Weighted clusters for the spin-1/2 XXZ model on the breathing kagome lattice, J = (−0.5, −1), Δ = −4

Spins 1/2 sit on the infinite breathing kagome lattice. Its 2D cell has three sites (A1 to A3), and A2(1,−1) is A2 shifted by (1,−1) cells. Each cell's six bonds form two symmetry classes:
class 1, J₁ = −0.5: A1–A2, A1–A3, A2–A3 (making triangles)
class 2, J₂ = −1: A1–A2(1,−1), A1–A3(0,−1), A2–A3(−1,0) (making triangles)
H = Σ J (SˣᵢSˣⱼ + SʸᵢSʸⱼ + Δ SᶻᵢSᶻⱼ) counts each bond once, with Δ = −4 and ħ = 1. Bound the ground-state energy per site, e.

Bounds are rounded outwards (lower ones down, upper ones up). Unless stated otherwise, gaps and percentages come from the printed numbers.

Let t₁, t₂ be the means of ⟨SˣSˣ + SʸSʸ⟩ over each class and z₁, z₂ those of ⟨SᶻSᶻ⟩ over each class. Then e = −0.5 t₁ − t₂ + 2z₁ + 4z₂. One bond splits by its total Sᶻ, with levels −0.75, −0.25, 0.5 in class 1; −1.5, −0.5, 1 in class 2. Term by term, e ≥ −0.75 − 1.5 = −2.2500.

Any state bounds e from above. These repeat a unit along the given cell vectors, perhaps with commuting or disjoint gates on top, so that interval arithmetic can evaluate them on the infinite lattice.
optimized unit | repeated by | e ≤
three unentangled spins | (1,0) (0,1) | −0.5416
three spins with 6 commuting gates exp(−iθSᶻSᶻ), one a bond, in local axes | (1,0) (0,1) | −0.7812
one 15-site cluster | (2,−3) (1,1) | −0.7801
one 15-site cluster joined by three 4-site and one 3-site gate | (2,−3) (1,1) | −0.8129

For Anderson's cluster bound, spread one cell's total couplings, −1.5 for t₁, −3 for t₂, 6 for z₁ and 12 for z₂, over the matching terms in a cluster, to make an operator W. Averaged over its symmetry copies, ⟨W⟩ = 3e in the ground state, so e ≥ λ/3 for its lowest eigenvalue λ. The weights can be tuned, and other terms added with weights that cancel over equivalent places, since neither changes that average. These are six of 50 clusters tried with tuned weights, each the best trade-off of bound and simplicity in its size range, except IV, picked as a weaker contrast:
I, A1 with its four neighbours: A1, A2, A3, A3(0,−1), A2(1,−1)
II, a class-2 triangle with five of its six neighbours: A1, A3(0,−1), A2(1,−1), A2, A3, A1(0,−1), A2(0,−1), A1(1,−1)
III, a class-1 triangle with its six neighbours: A1, A2, A3, A1(0,1), A2(1,0), A3(−1,0), A3(0,−1), A1(−1,1), A2(1,−1)
IV, a hexagon with three of its six neighbours: A1, A2, A3(−1,0), A1(−1,0), A2(0,−1), A3(0,−1), A1(−1,1), A2(1,−1), A3(−1,−1)
V, a hexagon with its six neighbours: A1, A2, A3(−1,0), A1(−1,0), A2(0,−1), A3(0,−1), A1(−1,1), A2(1,−1), A3(−1,−1), A3, A1(0,−1), A2(−1,0)
VI, A1 with its four neighbours and nine further sites: A1, A2, A3, A1(0,1), A1(−1,1), A2(0,1), A3(−1,1), A1(−1,2), A3(0,−1), A2(1,−1), A2(1,0), A3(−1,0), A3(0,1), A2(−1,1)

The table has certified lower bounds on e, with the number of free weights in brackets. The gap is from a row's best bound to the best trial state's energy, relative to that energy's magnitude, 0.8129.
cluster | sites | bonds by class | equal weights | tuned weights | added pair terms | added four-site terms | gap | seconds
I | 5 | 3+3 | −0.9585 | −0.8888 (4) | none free | none free | 9.3% | 0.1
II | 8 | 7+3 | −0.9590 | −0.8729 (16) | −0.8678 (42) | not run | 6.8% | 0.6
III | 9 | 3+9 | −0.9167 | −0.8568 (2) | none free | none free | 5.4% | 0.3
IV | 9 | 3+9 | −1.0740 | −1.0509 (2) | none free | none free | 29% | 0.3
V | 12 | 9+9 | −0.8905 | −0.8537 (4) | −0.8496 (8) | not run | 4.5% | 1
VI | 14 | 9+12 | −0.8868 | −0.8481 (20) | −0.8389 (68) | not run | 3.2% | 34
On VI, tuned weights close 52% of the gap from −0.8868 and added pair terms 12%. The 8 sites of II beat the 9 of IV by 0.1831.

Number the sites of V from 1 to 12. Each row's terms share its weight evenly.
for | terms | equal weight | mean in a ground state of that W | tuned weight
t₁ | 1–2, 3–4, 5–6 | −0.5 | 0.156 | −1.3
t₁ | 1–10, 2–10, 3–12, 4–12, 5–11, 6–11 | −1 | 0.287 | −0.2
t₂ | 1–6, 2–3, 4–5 | −1 | 0.235 | −2.2
t₂ | 1–8, 2–7, 3–7, 4–9, 5–9, 6–8 | −2 | 0.325 | −0.8
z₁ | 1–2, 3–4, 5–6 | 2 | −0.020 | 2.1
z₁ | 1–10, 2–10, 3–12, 4–12, 5–11, 6–11 | 4 | −0.099 | 3.9
z₂ | 1–6, 2–3, 4–5 | 4 | −0.036 | 3.6
z₂ | 1–8, 2–7, 3–7, 4–9, 5–9, 6–8 | 8 | −0.105 | 8.4
Equal weights let z₂ be −0.105 on 1–8 but −0.036 on the equivalent 1–6. Tuning gives these two terms the weights 1.4 and 1.2, and both means become −0.081 in a mixture of the tuned W's lowest states. For total Sᶻ = 0, 1, 2, 3, 4, W's lowest levels are −2.5616, −2.5557, −2.5345, −2.1823, −0.4027, and no other sector goes below the least of them. With these rounded weights, interval Cholesky factorization proves W ≥ −2.5616, so e ≥ −0.8539. The table's −0.8537 comes from a separate certificate, with the weights tuned to seven decimals.

That optimum still tells apart operators that the lattice makes equivalent. Added terms equalize the sets (a) and (b) in turn, each the best of up to four tried, using two of the four further free weights.
set | added terms | mean just before its turn | weight
(a) | Sᶻ₁Sᶻ₃, Sᶻ₁Sᶻ₅, Sᶻ₂Sᶻ₆, Sᶻ₂Sᶻ₄, Sᶻ₄Sᶻ₆, Sᶻ₃Sᶻ₅ | 0.0003 | −0.5
(a) | Sᶻ₇Sᶻ₁₀, Sᶻ₇Sᶻ₁₂, Sᶻ₈Sᶻ₁₀, Sᶻ₈Sᶻ₁₁, Sᶻ₉Sᶻ₁₁, Sᶻ₉Sᶻ₁₂ | 0.018 | 0.5
(b) | SˣSˣ + SʸSʸ on 1–3, 1–5, 2–4, 2–6, 3–5, 4–6 | 0.143 | −0.3
(b) | SˣSˣ + SʸSʸ on 7–10, 7–12, 8–10, 8–11, 9–11, 9–12 | 0.178 | 0.3
The eight earlier weights are now −1.1, −0.4, −2.3, −0.7, 2.1, 3.9, 3.4, 8.6. With this rounding, W ≥ −2.5502, so e ≥ −0.8501, a gain of 0.0038. With unrounded weights, the two steps bring 55% and 45% of the gain. The table's −0.8496 comes from a separate certificate, with all eight free weights tuned to seven decimals.

The best lower bound is the table's entry for VI with added pair terms, whose certificate isn't printed. So −0.8389 ≤ e ≤ −0.8129, which is 0.2713 to 0.2973 below the unentangled state's −0.5416. Diagonalizing 12 sites with periods (2,−2) (1,1) gives an uncertified −0.8472, which the lower bound rules out for the infinite lattice.
uncertified mean | optimum of cluster VI | best trial state | difference × coefficient in e
t₁ | 0.2025 | 0.1888 | 0.0069
t₂ | 0.2843 | 0.2848 | −0.0005
z₁ | −0.0639 | −0.0570 | 0.0138
z₂ | −0.0814 | −0.0800 | 0.0056
The last column adds up to 0.0258, which differs from cluster VI's gap of 0.0260 owing to rounding.

Retuning cluster V, without added terms, at other values of Δ gives these bounds, beside its uncertified means:
Δ | e ≥ | t₁ | t₂ | z₁ | z₂
−7 | −1.2066 | 0.21 | 0.26 | −0.07 | −0.08
−6 | −1.0874 | 0.21 | 0.27 | −0.07 | −0.08
−5 | −0.9695 | 0.21 | 0.28 | −0.07 | −0.08
−3 | −0.7407 | 0.22 | 0.30 | −0.06 | −0.08
−2 | −0.6319 | 0.23 | 0.31 | −0.05 | −0.08
0 | −0.4388 | 0.25 | 0.31 | −0.03 | −0.07
Used as a trial state at another Δ, the original ground state has energy e + (−0.5 z₁ − z₂)(Δ + 4), which can't be below that row's bound. Since e ≤ −0.8129, Δ = 0 gives 0.5 z₁ + z₂ ≤ (−0.4388 + 0.8129)/(−4) ≤ −0.093 and Δ = −7 gives 0.5 z₁ + z₂ ≥ (−1.2066 + 0.8129)/3 ≥ −0.132.